Bosons with attraction between neighbours on the pyrochlore lattice at filling 1/2

Each site of the infinite pyrochlore lattice (corner-sharing tetrahedra) holds any number of bosons, n = b†b. A site has 6 neighbours.
H = −Σ_⟨ij⟩ K_ij − Σ_⟨ij⟩ n_i n_j + Σ u_i, with K_ij = b_i†b_j + h.c. and u = 8n(n − 1).
Bound e, the lowest energy per site at mean density ⟨n⟩ = 1/2.

Bounds and percentage ranges are rounded outwards (lower ends down, upper ends up). Gaps and other percentages come from the printed numbers.

Anderson's bound writes H as a sum of overlapping cluster Hamiltonians h, each at least its lowest level. A chemical potential handles the density: replacing u by v = u + 5.3n shifts e by 2.65. Each h conserves N = Σ n, so small N can be diagonalized (levels at or near the minimum are rounded down, to certified floors). For the tail of large N, h is bounded by a sum of one-site floors, since ±K_ij ≤ n_i + n_j, and 2n_i n_j ≤ n_i² + n_j².
A bond has h = −K₁₂ − n₁n₂ + (1/6)(v₁ + v₂). On |1, 1⟩, |2, 0⟩ (symmetrized) it is [23/30, −2; −2, 133/30]. For N = 0…3 the lowest levels are 0, −0.1167, −0.113, 1.006. For whole n the floor is (5/6)n² − 1.45n ≥ 2n − 107/30 on each end, so h ≥ 2N − 107/15, which is at least 0.8666 from N = 4 on. So e ≥ −2.65 + 3 × (−0.1167) ≥ −3.001.

For the star of bonds around a site, let h be 0.51u + 2.64n at the centre, plus the mean of 0.49u + 2.61n − 3K − 3n n_centre over its 6 neighbours. For N = 0…7 the lowest levels are 0, −0.11, −0.198, −0.2486, −0.2491, −0.18, −0.013, 0.3, and none is below 0.846 from there to N = 13. For whole n the floor is 2.58n² − 4.44n ≥ n − 2.86 on the centre and (121/300)n² − (431/600)n ≥ n − 547/300 on each of 6 tips, so h ≥ N − 13.8, which is at least 0.2 from N = 14 on. The stars add up to H with u replaced by u + 5.25n, so e ≥ −2.625 − 0.2491 ≥ −2.875.

Trial states bound e from above. The best Gutzwiller product of one-site states that was found has probabilities P(0), P(1), … ≈ 0.527, 0.447, 0.026, <0.001, … with |⟨b⟩| = 0.64. From its unrounded amplitudes, on-site energy 0.432, neighbours' interaction −0.75 and hopping −2.479 give e ≤ −2.797. Products of clusters of 2 sites, holding 1/6 of the bonds, give −2.798. Those of 3 sites, holding 1/3 of the bonds, give −2.800. Those of 4 sites, holding 1/2 of the bonds, give −2.803.

In the table, a cluster's bonds first have equal weights within a class, each with its share of its ends. Then each u, n, K_ij and n_i n_j gets its own weight. The chemical potential is optimized for every entry. Sectors up to the listed N are certified one by one, on symmetric states, which hold the lowest level by Perron–Frobenius. A star's rim is the bonds among its tips. A 4-clique is four mutually bonded sites. Gaps from the reweighted bounds to −2.803 are relative to T = 2.49, the size of the hopping energy in the cluster product.
clusters | sites | N ≤ | states in the largest sector | e ≥ (equal) | e ≥ (reweighted) | gap | seconds
bonds | 2 | 24 | 13 | −3.001 | −3.001 | 8.0% | 0.04
triangles | 3 | 7 | 8 | −2.935 | −2.935 | 5.3% | 0.02
4-cliques | 4 | 8 | 15 | −2.933 | −2.933 | 5.2% | 0.03
stars | 7 | 14 | 388 | −2.874 | −2.874 | 2.9% | 0.3
stars with their rims | 7 | 14 | 1326 | −2.877 | −2.874 | 2.9% | 0.6

Once averaged over the lattice's symmetries, a state has the same ⟨n⟩, ⟨u⟩ and ⟨K⟩ throughout each class, and reweighting exploits that. The optimum of the equally weighted stars with their rims has these uncertified averages:
part | averages | its best share of the class's u or K
α: 1 site of degree 6 | ⟨n⟩ = 0.50, ⟨u⟩ = 0.329 | 0.34
β: 6 sites of degree 3 | ⟨n⟩ = 0.50, ⟨u⟩ = 0.314 | 0.66
6 bonds α–β | ⟨K⟩ = 0.85 | 0.66
6 bonds β–β | ⟨K⟩ = 0.87 | 0.34
After reweighting, ⟨u⟩ = 0.329 on sites and ⟨K⟩ = 0.86 on bonds. Leaving the weights of n, of u or of the bonds unoptimized gives −2.874, −2.874 or −2.877. With all weights free, also making equivalent sites agree on every P(n) up to n = 4 adds nothing visible. At the reweighted optimum (−2.874) the 7-site cluster has N = 3 and 4 with weights 0.50 and 0.50, and P(n) ≈ 0.521, 0.459, 0.020, <0.001, … on a site of degree 6, against 0.526, 0.449, 0.025, <0.001, … in the cluster product. Thus −2.874 ≤ e ≤ −2.803, and the Gutzwiller bound is too high by 0.24% to 3.1% of T.

With the hopping scaled by s, using reweighted stars with their rims:
s | e ≥ | Gutzwiller e ≤ | its largest |⟨b⟩|
1/4 | −1.534 | −1.161 | 0.55
1/2 | −1.705 | −1.646 | 0.59
3/4 | −2.243 | −2.196 | 0.62
5/4 | −3.532 | −3.432 | 0.66
3/2 | −4.209 | −4.091 | 0.67
2 | −5.602 | −5.458 | 0.68
As e is concave in s, the true hopping energy at s = 1 is at least (−5.602 + 2.803)/1 = −2.799 and at most (−2.803 + 2.243)/0.25 = −2.24.